A particle in a convex octagon

The vertices are A(1, 0), B(2, 0), C(6, 2), D(7, 3), E(4, 5), F(1, 4), G(0, 3) and H(0, 1). Bound the lowest eigenvalue λ of the continuum −∇² with hard walls.

Bounds are rounded outwards (lower ones down, upper ones up), and mean energies are rounded up. Gaps and errors come from the printed bounds.

Each side has a linear function d that vanishes on it, and a point's distance from it is d/|∇d|.

side | function | length | value at (5/2, 5/2) | length/distance
AB | d₁ = y | 1 | 5/2 | 2/5
BC | d₂ = 2y + 2 − x | 2√5 | 9/2 | 20/9
CD | d₃ = y + 4 − x | √2 | 4 | 1/2
DE | d₄ = 23 − 2x − 3y | √13 | 21/2 | 26/21
EF | d₅ = x + 11 − 3y | √10 | 6 | 5/3
FG | d₆ = x + 3 − y | √2 | 3 | 2/3
GH | d₇ = x | 2 | 5/2 | 4/5
HA | d₈ = x + y − 1 | √2 | 4 | 1/2

The area is S = 22, the perimeter P = 18.483, and the last column adds up to Q = 7.9937. As 2d₂ + d₅ + d₆ = 18, the inradius is R ≤ 18/(2√5 + √10 + √2) ≤ 1.990. With j = 2.4048255… the first zero of J₀, the classical inequalities for convex regions give:

name | inequality | bound
Hersch | λ ≥ (π/2R)² | 0.6230
Makai | λ ≥ (πP/4S)² | 0.4353
Faber–Krahn | λ ≥ πj²/S | 0.8258
Pólya–Szegő | λ ≤ j²Q/2S | 1.051
Pólya | λ ≤ (πP/2S)² | 1.742

Next, |∇ψ|² = (1/13)(2∂xψ − 3∂yψ)² + (1/13)(3∂xψ + 2∂yψ)². The longest chords in these directions are (9/8)×(2, −3) (between F and (13/4, 5/8)) and (7/4)×(3, 2) (between A and (25/4, 7/2)). On a chord t×v, the squared derivative along v costs at least π²/t², so λ ≥ π²(64/1053 + 16/637) ≥ 0.8477.

Barta's bound is the infimum of −∇²φ/φ for a positive φ. With φ = d₁^0.45 d₂^0.4 d₃^0.45 d₄^0.7 d₅^0.35 d₆^0.55 d₇^0.4 d₈^0.3 that ratio is

0.2475/d₁² + 1.2/d₂² + 0.495/d₃² + 2.73/d₄² + 2.275/d₅² + 0.495/d₆² + 0.24/d₇² + 0.42/d₈² − 0.72/(d₁d₂) − 0.405/(d₁d₃) + 1.89/(d₁d₄) + 0.945/(d₁d₅) + 0.495/(d₁d₆) − 0.27/(d₁d₈) − 1.08/(d₂d₃) + 2.24/(d₂d₄) + 1.96/(d₂d₅) + 1.32/(d₂d₆) + 0.32/(d₂d₇) − 0.24/(d₂d₈) + 0.63/(d₃d₄) + 1.26/(d₃d₅) + 0.99/(d₃d₆) + 0.36/(d₃d₇) − 3.43/(d₄d₅) − 0.77/(d₄d₆) + 1.12/(d₄d₇) + 2.1/(d₄d₈) − 1.54/(d₅d₆) − 0.28/(d₅d₇) + 0.42/(d₅d₈) − 0.44/(d₆d₇) − 0.24/(d₇d₈).

Exact Bernstein coefficients on 16 triangles show it to be at least 0.607. At (2.7, 2.6), where d = (2.6, 4.5, 3.9, 9.8, 5.9, 3.1, 2.7, 4.3), it is 0.6089. This bound is below Faber–Krahn's.

Crouzeix–Raviart elements prove λ₂ ≥ 1.82, so Temple's bound is mean − variance/(1.82 − mean). The trial states are d₁d₂d₃d₄d₅d₆d₇d₈ times a polynomial. The mean energy and variance below belong to the polynomial that is best for Temple, and Rayleigh's upper bound has its own.

degree | terms | mean | variance | Temple | Rayleigh | gap/Rayleigh | time
0 | 1 | 1.233 | 1.12 | no bound | 1.233 | – | 7 ms
1 | 3 | 1.106 | 0.808 | no bound | 1.097 | – | 9 ms
2 | 6 | 1.055 | 0.585 | 0.290 | 1.018 | 72% | 10 ms
4 | 15 | 1.06931 | 0.37281 | 0.5726 | 0.9825 | 42% | 20 ms
6 | 28 | 1.0704 | 0.2841 | 0.6913 | 0.9719 | 29% | 30 ms
8 | 45 | 1.0662 | 0.2396 | 0.7483 | 0.9686 | 23% | 50 ms

Lehmann–Goerisch with 1056 quintic finite-element functions gives 0.9663759 ≤ λ ≤ 0.9663777. Measured from the latter, Temple's error at degree 8 is about 98 times Rayleigh's. At C, with 161.6°, ψ grows as r^1.11, but these polynomials as r².